Interstitial ordering on the fcc lattice, with V₁, V₂, V₃ and V₅

The infinite fcc lattice consists of the integer points (x, y, z) with x + y + z even, with metric R² = x² + y² + z². Each site has an occupation n = 0 or 1, and H = Σ V nᵢnⱼ, counting each pair once, with couplings labelled by symmetry class. The particles model guest atoms in the octahedral holes of an fcc host, ignoring any lower symmetry of the host.

class | R² | example | pairs per site
1 | 2 | (0,0,0) to (1,1,0) | 6
2 | 4 | (0,0,0) to (2,0,0) | 3
3 | 6 | (0,0,0) to (2,1,1) | 12
5 | 10 | (0,0,0) to (3,1,0) | 12

Bound the least energy per site E₀ at each filling θ from 0 to 1/2, for (V₁, V₂, V₃, V₅) = (8, −5, 2, 1), (10, −2, −1, 1), (−6, 3, 1, 1), (10, 3, 2, 1), (4, 2, −1, −1) and (20, 7, −6, −3).

With spatial averages θ = ⟨n⟩ and P = ⟨nᵢnⱼ⟩, the energy per site is E = 6V₁P₁ + 3V₂P₂ + 12V₃P₃ + 12V₅P₅. An inequality that holds in every state of a small cluster can be averaged over all the cluster's symmetry images. That makes it a linear constraint on these moments in any configuration, periodic or not. Below, a, b, c, … are the values on a cluster's sites, in order, and brackets give the classes of their pairs. Coexisting domains of two structures attain the chord between their points (θ, E). Kanamori's method proves a chord to be E₀ by writing E minus the chord as a sum of nonnegative terms.

For (8, −5, 2, 1), E = 48P₁ − 15P₂ + 24P₃ + 12P₅. A search of periodic cells suggests these structures, with moments (θ, P₁, P₂, P₃, P₅):
I: the empty lattice; (0, 0, 0, 0, 0); E = 0
II: particles only at (0,0,0), with periods (2,0,0), (0,2,0), (0,0,2) (4-site cell); (1/4, 0, 1/4, 0, 0); E = −15/4
III: particles only where y ≡ 0 mod 2 (2-site cell); (1/2, 1/6, 1/2, 1/6, 1/6); E = 13/2

On the pair a (0,0,0), b (2,0,0) [in class 2], L₁ = ⟨b(1−a)⟩ = θ − P₂ ≥ 0.
Chord I–II is exact, as E + 15θ = 15L₁ + 48P₁ + 24P₃ + 12P₅ ≥ 0.
On the triangle a (−2,0,0), b (0,0,0), c (1,1,0) [bc in class 1; ab in 2; ac in 5], the integer N = a−b+c has ⟨N⟩ = θ and ⟨N²⟩ = 3θ − 2P₁ − 2P₂ + 2P₅, so N(N−1) ≥ 0 gives L₂ = θ − P₁ − P₂ + P₅ ≥ 0.
On the tetrahedron a (0,−1,−1), b (2,0,0), c (1,1,0), d (1,0,1) [bc, bd, cd in 1; ab, ac, ad in 3], N = a+b+c+d has ⟨N⟩ = 4θ and ⟨N²⟩ = 4θ + 6P₁ + 6P₃, so (N−1)(N−2) ≥ 0 gives L₃ = 1 − 4θ + 3P₁ + 3P₃ ≥ 0.
On the regular tetrahedron a (0,0,0), b (1,1,0), c (1,0,1), d (0,1,1) [all pairs in class 1], N = a+b+c+d has ⟨N⟩ = 4θ and ⟨N²⟩ = 4θ + 12P₁, so (N−1)(N−2) ≥ 0 gives L₄ = 1 − 4θ + 6P₁ ≥ 0.
Chord II–III is exact, as E − (41θ − 14) = 3L₁ + 12L₂ + 8L₃ + 6L₄ ≥ 0.

So at chemical potential μ the ground state has θ = 1/4 for −15 < μ < 41. A linear program at fixed θ also bounds E₀, starting from the range that the one-site moment leaves each term alone (Fréchet's inequalities). The table gives its bound at the θ of II and III as larger clusters are admitted, and the worst gap there, relative to the 43/4 by which III beats a random arrangement with the same θ, which has E = 69/4.

θ | 1/4 | 1/2 | gap
each term alone (Fréchet) | −15/4 | −15/2 | 130%
plus L on ≤ 3 sites | −15/4 | −15/2 | 130%
plus L on ≤ 4 sites | −15/4 | 13/2 | 0

For (10, −2, −1, 1), E = 60P₁ − 6P₂ − 12P₃ + 12P₅. The candidates are:
I: θ = 0, E = 0
IV: particles only where 2x + z ≡ 0 mod 4 (4-site cell); (1/4, 0, 1/6, 1/12, 0); E = −2
V: particles only where 2x + z ≡ 0, 1 mod 4 (4-site cell); (1/2, 1/6, 1/3, 1/3, 1/6); E = 6

On (0,0,0), (2,0,0), (0,1,1) [ac in 1; ab in 2; bc in 3], (a−b+c)(a−b+c−1) ≥ 0 gives L₅ = θ + P₁ − P₂ − P₃ ≥ 0.
On the sites of L₃, N = b+c+d−a has ⟨N⟩ = 2θ and ⟨N²⟩ = 4θ + 6P₁ − 6P₃, so N(N−1) ≥ 0 gives L₆ = θ + 3P₁ − 3P₃ ≥ 0.
Chord I–IV is exact, as E + 8θ = 6L₅ + 2L₆ + 48P₁ + 12P₅ ≥ 0.
On the tetrahedron a (0,0,0), b (3,1,0), c (3,0,1), d (0,1,1) [ad, bc in 1; ab, ac, bd, cd in 5], N = a+b+c+d has ⟨N⟩ = 4θ and ⟨N²⟩ = 4θ + 4P₁ + 8P₅, so (N−1)(N−2) ≥ 0 gives L₇ = 1 − 4θ + 2P₁ + 4P₅ ≥ 0.
Chord IV–V is exact, as E − (32θ − 10) = 7L₄ + 6L₅ + 2L₆ + 3L₇ ≥ 0.
So θ = 1/4 for −8 < μ < 32. At θ = 1/2 the linear program's bound, with Fréchet's inequalities always kept, drops from 6 to 5/2 without L₄, 5 without L₅, 5 without L₆ and 4 without L₇. No other single L matters there.

For (−6, 3, 1, 1), E = −36P₁ + 9P₂ + 12P₃ + 12P₅. The candidates are:
I: θ = 0, E = 0
VI: particles only where x + y − z ≡ 0 mod 3 (3-site cell); (1/3, 1/6, 0, 1/12, 0); E = −5
VII: particles only where x + y − z ≡ 0, 2 mod 8 (4-site cell); (1/2, 3/8, 1/4, 1/4, 1/8); E = −27/4

On a (0,0,0), b (1,1,0), c (3,1,0), d (0,2,0) [ab, bd in 1; ad, bc in 2; ac, cd in 5], N = a−b+c+d has ⟨N⟩ = 2θ and ⟨N²⟩ = 4θ − 4P₁ + 4P₅, so N(N−1) ≥ 0 gives L₈ = θ − 2P₁ + 2P₅ ≥ 0.
On a (2,1,−1), b (0,0,0), c (1,1,0), d (0,2,0), e (2,1,1) [ac, bc, cd, ce in 1; ae, bd in 2; ab, ad, be, de in 3], N = a+b−2c+d+e has ⟨N⟩ = 2θ and ⟨N²⟩ = 8θ − 16P₁ + 4P₂ + 8P₃, so N(N−1) ≥ 0 gives L₉ = 3θ − 8P₁ + 2P₂ + 4P₃ ≥ 0.
Chord I–VI is exact, as E + 15θ = 6L₈ + 3L₉ + 3P₂ ≥ 0.
On (0,0,0), (2,0,0), (1,1,0) [ac, bc in 1; ab in 2], (a+b−c)(a+b−c−1) ≥ 0 gives L₁₀ = θ − 2P₁ + P₂ ≥ 0.
On (0,0,0), (3,1,0), (0,2,0) [ac in 2; ab, bc in 5], (a+b+c−1)(a+b+c−2) ≥ 0 gives L₁₁ = 1 − 3θ + P₂ + 2P₅ ≥ 0.
Chord VI–VII is exact, as E − (−(21/2)θ − 3/2) = (9/2)L₈ + 3L₉ + (3/2)L₁₀ + (3/2)L₁₁ ≥ 0.
So θ = 1/3 for −15 < μ < −21/2. At θ = 1/2 the linear program's bound drops from −27/4 to −39/4 without L₉, −29/4 without L₁₀ and −7 without L₁₁. No other single L matters there.

For (10, 3, 2, 1), E = 60P₁ + 9P₂ + 24P₃ + 12P₅. The candidates are:
I: θ = 0, E = 0
VIII: particles only at (0,0,0), with periods (2,2,0), (2,0,2), (0,2,2) (8-site cell); (1/8, 0, 0, 0, 0); E = 0
II: θ = 1/4, E = 9/4
IX: particles only at (0,0,0), (1,0,1), (1,0,3), with periods (2,2,0), (2,0,2), (0,2,2) (8-site cell); (3/8, 1/12, 1/4, 1/12, 1/12); E = 41/4
III: θ = 1/2, E = 41/2

Chord I–VIII is exact, as E = 60P₁ + 9P₂ + 24P₃ + 12P₅ ≥ 0.
On a (1,0,−1), b (1,−1,0), c (0,0,0), d (2,0,0), e (1,1,0), f (0,−1,1), g (1,0,1), k (0,1,1) [ab, ac, ad, ae, bc, bd, bf, bg, ce, cf, cg, ck, de, dg, eg, ek, fg, gk in 1; ag, be, cd, fk in 2; af, ak, bk, df, dk, ef in 3], N = a+b+c+d+e+f+g+k has ⟨N⟩ = 8θ and ⟨N²⟩ = 8θ + 36P₁ + 8P₂ + 12P₃, so (N−1)(N−2) ≥ 0 gives L₁₂ = 1 − 8θ + 18P₁ + 4P₂ + 6P₃ ≥ 0.
Chord VIII–II is exact, as E − (18θ − 9/4) = (9/4)L₁₂ + (39/2)P₁ + (21/2)P₃ + 12P₅ ≥ 0.
On the sites of L₁₂, N = a+b+c+d+e+f+g+k has ⟨N⟩ = 8θ and ⟨N²⟩ = 8θ + 36P₁ + 8P₂ + 12P₃, so (N−2)(N−3) ≥ 0 gives L₁₃ = 3 − 16θ + 18P₁ + 4P₂ + 6P₃ ≥ 0.
Chord II–IX is exact, as E − (64θ − 55/4) = (7/2)L₃ + (1/2)L₄ + 3L₇ + (9/4)L₁₃ ≥ 0.
On the sites of L₁₂, N = a+b+c+d+e+f+g+k has ⟨N⟩ = 8θ and ⟨N²⟩ = 8θ + 36P₁ + 8P₂ + 12P₃, so (N−3)(N−4) ≥ 0 gives L₁₄ = 3 − 12θ + 9P₁ + 2P₂ + 3P₃ ≥ 0.
Chord IX–III is exact, as E − (82θ − 41/2) = (7/2)L₃ + (1/2)L₄ + 3L₇ + (9/2)L₁₄ ≥ 0.
So θ = 1/8 for 0 < μ < 18, θ = 1/4 for 18 < μ < 64 and θ = 3/8 for 64 < μ < 82. At θ = 1/2 the linear program's bound drops from 41/2 to 159/8 without L₃, 277/14 without L₇ and 73/4 without L₁₄. No other single L matters there.

For (4, 2, −1, −1), E = 24P₁ + 6P₂ − 12P₃ − 12P₅. The candidates are:
I: θ = 0, E = 0
X: particles only where 3x + 5y − z ≡ 0 mod 12 (6-site cell); (1/6, 0, 0, 1/18, 1/36); E = −1
XI: particles only where x − z ≡ 0 mod 3 (3-site cell); (1/3, 1/18, 1/9, 1/6, 1/9); E = −4/3
XII: particles only where 3x + 2y − z ≡ 0, 1, 2, 3 mod 8 (8-site cell); (1/2, 5/24, 1/6, 7/24, 7/24); E = −1

On a (1,0,−1), b (0,1,−1), c (0,0,0), d (3,1,0), e (2,2,0), f (1,3,0), g (1,0,1), k (0,1,1) [ab, ac, bc, cg, ck, de, ef, gk in 1; ag, bk in 2; ad, ae, ak, be, bf, bg, dg, eg, ek, fk in 3; ce, df in a further class 4, with R² = 8; af, bd, cd, cf, dk, fg in 5], N = a+b+c−d−e−f+g+k has ⟨N⟩ = 2θ and ⟨N²⟩ = 8θ + 16P₁ + 4P₂ − 12P₃ − 12P₅, so N(N−1) ≥ 0 gives L₁₅ = 3θ + 8P₁ + 2P₂ − 6P₃ − 6P₅ ≥ 0.
Chord I–X is exact, as E + 6θ = 2L₁₅ + 8P₁ + 2P₂ ≥ 0.
On the regular octahedron a (1,0,−1), b (1,−1,0), c (0,0,0), d (2,0,0), e (1,1,0), f (1,0,1) [ab, ac, ad, ae, bc, bd, bf, ce, cf, de, df, ef in 1; af, be, cd in 2], N = a+b+c+d+e+f has ⟨N⟩ = 6θ and ⟨N²⟩ = 6θ + 24P₁ + 6P₂, so (N−1)(N−2) ≥ 0 gives L₁₆ = 1 − 6θ + 12P₁ + 3P₂ ≥ 0.
Chord X–XI is exact, as E − (−2θ − 2/3) = 2L₁₅ + (2/3)L₁₆ ≥ 0.
On the sites of L₁₆, N = a+b+c+d+e+f has ⟨N⟩ = 6θ and ⟨N²⟩ = 6θ + 24P₁ + 6P₂, so (N−2)(N−3) ≥ 0 gives L₁₇ = 1 − 4θ + 4P₁ + P₂ ≥ 0.
Chord XI–XII is exact, as E − (2θ − 2) = 2L₁₅ + 2L₁₇ ≥ 0.
So θ = 1/6 for −6 < μ < −2 and θ = 1/3 for −2 < μ < 2. At θ = 1/2 the linear program's bound drops from −1 to −5 without L₁₅ and −5/4 without L₁₇. No other single L matters there.

For (20, 7, −6, −3), E = 120P₁ + 21P₂ − 72P₃ − 36P₅. The candidates are:
I: θ = 0, E = 0
X: θ = 1/6, E = −5
XI: θ = 1/3, E = −7
V: θ = 1/2, E = −3

Chord I–X is exact, as E + 30θ = 12L₆ + 6L₁₅ + 36P₁ + 9P₂ ≥ 0.
Chord X–XI is exact, as E − (−12θ − 3) = 12L₆ + 6L₁₅ + 3L₁₆ ≥ 0.
On a (1,0,−1), b (0,1,−1), c (2,1,−1), d (1,2,−1), e (0,0,0), f (2,0,0), g (−1,1,0), k (1,1,0), l (3,1,0), m (0,2,0), o (2,2,0), p (1,0,1), r (0,1,1), s (2,1,1), t (1,2,1), add these lines, whose means follow the arrows:
  10(g + l) + b + c + e + f + m + o + r + s − 4(a + d + k + p + t) → 8θ
  4(ak + dk + kp + kt) + 3(bg + cl + eg + fl + gm + gr + lo + ls) + 2(be + bm + cf + co + er + fs + mr + os) → 56P₁
  4(ad + ap + dt + pt) + 2(br + cs + em + fo) − 2(bc + ef + mo + rs) − 4(gk + kl) → 8P₂
  −2(bf + bo + ce + cm + es + fr + ms + or) − 4(ag + al + dg + dl + gp + gt + lp + lt) → −48P₃
  −3(bl + cg + el + fg + go + gs + lm + lr) → −24P₅
  4(at + dp) − 2(bs + cr + eo + fm) → 0, in class 4
Over 2¹⁵ states the least sum is −4, so L₁₈ = 1 + 2θ + 14P₁ + 2P₂ − 12P₃ − 6P₅ ≥ 0.
Chord XI–V is exact, as E − (24θ − 15) = 9L₁₇ + 6L₁₈ ≥ 0.
So θ = 1/6 for −30 < μ < −12 and θ = 1/3 for −12 < μ < 24. At θ = 1/2 the linear program's bound drops from −3 to −53/14 without L₁₇ and −6 without L₁₈. No other single L matters there.

The searches whose results were kept took 0.5 s, with candidate clusters and inequalities already listed.